Building the Kantorovich potential of four electrons on 10 sites of a square lattice

A finite lattice model has four electrons, at most one per site. The sites are A (1,0), B (1,1), C (2,1), D (3,1), E (1,2), F (2,2), G (3,2), H (0,3), J (1,3), K (2,3):

    A
    B C D
    E F G
  H J K

The Coulomb pair energy 36/r is rounded to w = 36, 25, 18, 16, 13, 12, 11, 10 at squared distances r² = 1, 2, 4, 5, 8, 9, 10, 13. The mean occupations are ρ = A 0.2, B 0.5, C 0.5, D 0.3, E 0.5, F 0.6, G 0.4, H 0.2, J 0.4, K 0.4. A plan is a mixture of configurations (lists of occupied sites) with these means, and V is the least mean repulsion of any plan. No quantum state with these occupations has less.

The pair energies are
   B  C  D  E  F  G  H  J  K
A 36 25 16 18 16 13 11 12 11
B    36 18 36 25 16 16 18 16
C       36 25 36 25 13 16 18
D          16 25 36 10 13 16
E             36 18 25 36 25
F                36 16 25 36
G                   11 16 25
H                      36 18
J                         36

Given any potential u on the sites, call a configuration's repulsion minus its sum of u its net energy. If c is the lowest of the 210 net energies, averaging gives V ≥ c + Σ u_i ρ_i. Start from u = 0. The lowest configuration is ADHK, so V ≥ c = 16 + 11 + 11 + 10 + 16 + 18 = 82.

If every lowest configuration has at most k electrons in a set S, but ρ(S) > k, raising u on S by δ gains δ(ρ(S) − k), until a fuller configuration ties. Each step scans many sets for an S with a large gain. It lists the configurations that are lowest, then one that ties with them soonest and its present net energy.
1. S = BCEFJ has ρ = 2.5 but gets none from ADHK. ADFH has 1 there, at 94, so δ = 12. Now u = (0, 12, 12, 0, 12, 12, 0, 0, 12, 0), c = 82, V ≥ 112.
2. S = BCEFGK has ρ = 2.9 but gets at most 2 from ADFH, ADHK, BDHK. BGHK has 3 there, at 102 − 12 = 90, so δ = 8. Now u = (0, 20, 20, 0, 20, 20, 8, 0, 12, 8), c = 66, V ≥ 119.2.
3. S = EFJK has ρ = 1.9 but gets 1 from BDHK, BGHK. BDFJ has 2 there, at 124 − 20 − 20 − 12 = 72, so δ = 6. Now u = (0, 20, 20, 0, 26, 26, 8, 0, 18, 14), c = 60, V ≥ 124.6.
4. S = CDFGK has ρ = 2.2 but gets 2 from BDFJ, BDHK, BGHK. CEGK has 3 there, at 136 − 20 − 26 − 8 − 14 = 68, so δ = 8. Now u = (0, 20, 28, 8, 26, 34, 16, 0, 18, 22), c = 44, V ≥ 126.2.
5. S = EF has ρ = 1.1 but gets at most 1 from BDFJ, BDHK, BGHK, CEGK, CGHK. ADEF has 2 there, at 127 − 8 − 26 − 34 = 59, so δ = 15. Now u = (0, 20, 28, 8, 41, 49, 16, 0, 18, 22), c = 29, V ≥ 127.7.
6. S = ABCH has ρ = 1.4 but gets 1 from ADEF, BDFJ, CEGK. ACEK has 2 there, at 122 − 28 − 41 − 22 = 31, so δ = 2. Now u = (2, 22, 30, 8, 41, 49, 16, 2, 18, 22), c = 27, V ≥ 128.5.
7. S = ABCFGHJK has ρ = 3.2 but gets at most 3 from ACEK, ADEF, BDFJ, CEGK. ACFJ has 4 there, at 130 − 2 − 30 − 49 − 18 = 31, so δ = 4. Now u = (6, 26, 34, 8, 41, 53, 20, 6, 22, 26), c = 15, V ≥ 129.3.
8. S = BCEF has ρ = 2.1 but gets 2 from ACEK, ACFJ, BDFJ, BFGH, BFGJ, CEGK. CEFH has 3 there, at 151 − 34 − 41 − 53 − 6 = 17, so δ = 2. Now u = (6, 28, 36, 8, 43, 55, 20, 6, 22, 26), c = 11, V ≥ 129.5.

The lowest configurations can now be mixed into ρ, and such a plan attains the bound:
probability | configuration | repulsion | sum of u
0.3 | BDFJ | 18 + 25 + 18 + 25 + 13 + 25 = 124 | 113
0.2 | ACEK | 25 + 18 + 11 + 25 + 18 + 25 = 122 | 111
0.2 | CEGK | 25 + 25 + 18 + 18 + 25 + 25 = 136 | 125
0.1 | BFGH | 25 + 16 + 16 + 36 + 16 + 11 = 120 | 109
0.1 | BFGJ | 25 + 16 + 18 + 36 + 25 + 16 = 136 | 125
0.1 | CEFH | 25 + 36 + 13 + 36 + 25 + 16 = 151 | 140
Hence V = 0.3·124 + 0.2·122 + 0.2·136 + 0.1·120 + 0.1·136 + 0.1·151 = 129.5, which is 47.07 below the mean field, Σ_{i<j} w_ij ρ_i ρ_j = 176.57. Relative to that 47.07, the gap was 101% initially, 22% after step 2, 7.0% after step 4, 2.1% after step 6 and 0.42% after step 7.